A strict-correlation bound on the ground state of three electrons hopping on 9 sites of a square lattice

A finite lattice model has three spin-½ electrons, at most two per site. The sites are A (1,0), B (2,0), C (0,1), D (1,1), E (2,1), F (0,2), G (1,2), H (1,3), J (2,3):

    A B
  C D E
  F G
    H J

The softened Coulomb pair energy 120/(r + 1) is rounded to w = 60, 50, 40, 37, 31, 30, 29 at squared distances r² = 1, 2, 4, 5, 8, 9, 10. A pair on one site has w = 120. A neutralizing background, −(1/3)Σ_j w_ij, gives the rounded site energies v = A −159, B −151, C −162, D −179, E −165, F −161, G −176, H −154, J −145. With n_i counting the particles on site i, the Hamiltonian is Ĥ = T + Σ v_i n_i + W, where W is the total repulsion and T hops with amplitude −t = −10 along the bonds AB, AD, BE, CD, CF, DE, DG, FG, GH, HJ. E₀ is its lowest eigenvalue.

Bounds are rounded outwards (lower ones down, upper ones up). Gaps come from the printed numbers.

The pair energies are
    A   B   C   D   E   F   G   H   J
A 120  60  50  60  50  37  40  30  29
B     120  37  50  60  31  37  29  30
C         120  60  40  60  50  37  31
D             120  60  50  60  40  37
E                 120  37  50  37  40
F                     120  60  50  37
G                         120  60  50
H                             120  60
J                                 120

Upper bounds. Without hopping, the best configuration (list of occupied sites) is CEH, with repulsion 40 + 37 + 37 = 114 and site energy −481, so E₀ ≤ −367. A trial vector from diagonalizing 324 states of least |S_z| gives E₀ ≤ −415.39, with ⟨n⟩ = A 0.30, B 0.36, C 0.31, D 0.47, E 0.30, F 0.22, G 0.38, H 0.47, J 0.19. Gaps are relative to the 48.39 that hopping gains.

Lower bounds. For any potential u, Ĥ = (T + Σ (v_i + u_i) n_i) + (W − Σ u_i n_i). The first part describes free fermions, and is at least the sum of its lowest filled levels, which are rounded down here. The second is classical, and is at least its minimum over the 156 configurations.
1. Take u = 0. The filled levels sum to −2·196.64 − 180.00 = −573.28. The classical minimum is 98, at BCJ (tied with BFJ). So E₀ ≥ −475.28 (gap 124%).
2. Take u = −v, which leaves bare hopping. The filled levels sum to −2·25.21 − 15.89 = −66.31. The classical minimum is 114 − 481 = −367, at CEH. So E₀ ≥ −433.31 (gap 37%).
3. Take the mean field of the trial occupations, Σ_{j≠i} w_ij ⟨n_j⟩ + 60⟨n_i⟩, rounded and shifted: u = (16, 8, 18, 35, 22, 17, 33, 9, 0). The filled levels sum to −2·168.83 − 159.58 = −497.24. The classical minimum is 124 − 59 = 65, at BCG (tied with CEH). So E₀ ≥ −432.24 (gap 35%).
4. Maximize over u, which is Kohn–Sham theory with the strictly correlated functional, and round: u = (17, 6, 17, 39, 22, 19, 35, 8, 0). The filled levels sum to −2·167.38 − 159.63 = −494.39. The classical minimum is 130 − 64 = 66, at ADH (tied with AEF, AEG, AFG, BCG, BDH, CEG and DFJ). So E₀ ≥ −428.39 (gap 27%).

Before u is rounded, mixtures of the free ground states and of the classical minima share one density, A 0.30, B 0.36, C 0.27, D 0.53, E 0.33, F 0.24, G 0.43, H 0.38, J 0.15 (uncertified; rounding makes them total 2.99). The determinant of the filled levels is itself a trial state, with energy at most −403.8. The gap of 13.00 has two sources: the trial vector lies 5.11 above step 4's sum of levels and 7.89 above its classical minimum. Eight of the vector's likeliest configurations are
configuration | repulsion W | Σu | W − Σu above its minimum | probability
BDH | 50 + 29 + 40 = 119 | 53 | 0 | 0.062
ADH | 60 + 30 + 40 = 130 | 64 | 0 | 0.046
DEH | 60 + 40 + 37 = 137 | 69 | 2 | 0.043
BCH | 37 + 29 + 37 = 103 | 31 | 6 | 0.043
BDG | 50 + 37 + 60 = 147 | 80 | 1 | 0.041
CEH | 40 + 37 + 37 = 114 | 47 | 1 | 0.040
BCG | 37 + 37 + 50 = 124 | 58 | 0 | 0.038
ACH | 50 + 30 + 37 = 117 | 42 | 9 | 0.027

Changing the hopping, with u optimized anew and each gap relative to that hopping's gain:
t | E₀ ≥, with u = 0 | E₀ ≥, best u | E₀ ≤ | gap
1 | −436.8 | −370.96 | −368.21 | 227%
3 | −441.7 | −382.84 | −376.17 | 73%
10 | −475.3 | −428.39 | −415.39 | 27%
30 | −601.2 | −560.42 | −541.51 | 11%
100 | −1062.7 | −1024.32 | −1001.54 | 3.6%